Casimir inequalities for a spin-(3/2, 3/2, ½) Heisenberg strip with three sites, one square and three pentagons per cell

Each cell n ∈ ℤ has spins aₙ, bₙ and cₙ of lengths 3/2, 3/2 and ½ (ħ = 1), and

H = Σₙ [aₙ·cₙ + cₙ·bₙ₊₁ + aₙ·aₙ₊₁ + bₙ·bₙ₊₁ + bₙ·aₙ₊₁].

Bound the ground-state energy per cell, e, in exact rationals by adding angular momenta.

Bounds are rounded outwards (lower ones down, upper ones up), but a fraction's decimal after ≈ is rounded to the nearest. The gap and percentages come from the printed bounds, and the one after “at most” is rounded up.

Averaged over n, let x = ⟨aₙ·cₙ + cₙ·bₙ₊₁⟩/2, y = ⟨aₙ·aₙ₊₁ + bₙ·bₙ₊₁⟩/2 and z = ⟨bₙ·aₙ₊₁⟩, so that e = 2x + 2y + z. A block here is two groups of spins, with one coupling inside each and one between them. The pairs in a group of total length A add up to [A(A + 1) − Σs(s + 1)]/2, and groups of lengths A ≥ B have a scalar product in [−B(A + 1), AB]. A block's lowest level, averaged over its images under the lattice's symmetries, is a linear inequality on the means, and a linear program combines these.

Single bonds give x ≥ −5/4, y ≥ −15/4 and z ≥ −15/4, so e ≥ −5/2 − 15/2 − 15/4 = −55/4 = −13.75.

Blocks of three spins:
- c₁·(a₁ + b₂) ≥ −½×(3 + 1), so x ≥ −1 (the last optimum had −5/4).
- a₂·(a₁ + a₃) ≥ −3/2×(3 + 1), so y ≥ −3 (was −15/4).
- a₂·(a₁ + b₁) ≥ −3/2×(3 + 1), so y + z ≥ −6 (was −15/2).
Then e = 2x + y + (y + z) ≥ −2 − 3 − 6 = −11. An optimal point is x = −1, y = −3, z = −3.

Blocks of four spins:
- a₂·(a₁ + b₁ + a₃) ≥ −3/2×(9/2 + 1), so 2y + z ≥ −33/4 (was −9).
Then e = 2x + (2y + z) ≥ −2 − 33/4 = −41/4 = −10.25. An optimal point is x = −1, y = −5/2, z = −13/4.

Blocks of five spins:
- a₂·(a₁ + b₁ + c₂ + a₃) ≥ −3/2×(5 + 1), so x + 2y + z ≥ −9 (was −37/4).
Then e = x + (x + 2y + z) ≥ −1 − 9 = −10. An optimal point is x = −1, y = −23/8, z = −9/4. Such blocks of six gain nothing in x, y and z alone.

Bring in the uncoupled p = ⟨bₙ·cₙ + cₙ·aₙ₊₁⟩/2, q = ⟨bₙ·cₙ₊₁ + cₙ·aₙ₊₂⟩/2 and r = ⟨aₙ·cₙ₊₁ + cₙ·bₙ₊₂⟩/2, which must cancel in the end:
- With c₁ + b₂ of length 1 or 2, (b₁ + a₃)·(c₁ + b₂) + 2 c₁·b₂ is at least −4 − 5/2 = −13/2 or −8 + 3/2 = −13/2, so 2x + y + z + p + q ≥ −13/2.
- With a₂ + c₂ of length 1 or 2, 4 (a₂ + c₂)·(a₁ + b₁ + a₃) + 11 a₂·c₂ is at least −22 − 55/4 = −143/4 or −44 + 33/4 = −143/4, so 11x + 8y + 4z + 4p + 4q + 4r ≥ −143/4.
- With b₁ + b₂ of length 0, 1, 2 or 3, −4 c₂·(b₁ + b₂) + b₁·b₂ is at least 0 − 15/4 = −15/4, −2 − 11/4 = −19/4, −4 − 3/4 = −19/4 or −6 + 9/4 = −15/4, so y − 4p − 4q ≥ −19/4.
- a₁·c₂ ≤ ½×3/2, so r ≤ 3/4.
Then e = (8/41)(2x + y + z + p + q) + (6/41)(11x + 8y + 4z + 4p + 4q + 4r) + (9/41)(2y + z) + (8/41)(y − 4p − 4q) − (24/41)r ≥ −52/41 − 429/82 − 297/164 − 38/41 − 18/41 = −1587/164 ≈ −9.6768. An optimal point is x = −117/164, y = −435/164, z = −483/164, p = 33/164, q = 53/164, r = 3/4.

All two-group blocks of up to six among seven consecutive spins (ordered a₁, b₁, c₁, a₂, …), with 12 unknowns, give e ≥ −9.0148 from 12 inequalities, a separate certificate that is not printed. The uncoupled p, q and r were picked with hindsight, by trying subsets of the means in this program's certificate.

From above, take products of blocks in which two groups at full length are coupled to their least total spin. The projection theorem gives the moments, and a bond between blocks has their product. Periods of 1, 2 and 3 cells were searched.
- Single spins, repeated every two cells: point a₁, b₁, c₂ up and c₁, a₂, b₂ down. Then x = (−2×3/4 + 2×3/4)/4 = 0, y = −9/4 and z = −9/4, so e ≤ −27/4 = −6.75.
- Pairs: nothing lower was found.
- Up to five spins: nothing lower was found.

Numerically, locally translation-invariant density matrices on 7 spins certify e ≥ −9.039 (1 s for the best cluster tried), and a matrix-product state of bond dimension 32 certifies e ≤ −8.298 (3 s). The gap between the rational bounds −9.0148 (from all two-group blocks) and −27/4 is 2.26, about 27% of |e| ≈ 8.298. By the numerical bounds, the rational lower bound's own error is at most 32% of that gap.

The matrix-product state has x = −0.487, y = −2.390, z = −2.544, p = 0.112, q = 0.150 and r = 0.482 (uncertified). Its excess over −1587/164, which includes its own error, is the sum of each inequality's slack times its multiplier:

inequality | slack | multiplier | product
2x + y + z + p + q ≥ −13/2 | 0.854 | 8/41 | 0.167
11x + 8y + 4z + 4p + 4q + 4r ≥ −143/4 | 4.073 | 6/41 | 0.596
2y + z ≥ −33/4 | 0.926 | 9/41 | 0.203
y − 4p − 4q ≥ −19/4 | 1.312 | 8/41 | 0.256
r ≤ 3/4 | 0.268 | 24/41 | 0.157

These products, from the rounded means, add up to 1.379.

With coupling J on the z bonds, e = 2x + 2y + Jz. Keep to coupled pairs. Other blocks then matter too:
- a₂·(a₁ + c₂ + a₃) ≥ −3/2×(7/2 + 1), so x + 2y ≥ −27/4.
- a₂·(b₁ + c₂) ≥ −3/2×(2 + 1), so x + z ≥ −9/2.

J | optimal x, y, z | e ≥
0 to 1 | −1, −23/8, −9/4 | −31/4 − (9/4)J
1 to 2 | −1, −9/4, −7/2 | −13/2 − (7/2)J
2 to 4 | −3/4, −9/4, −15/4 | −6 − (15/4)J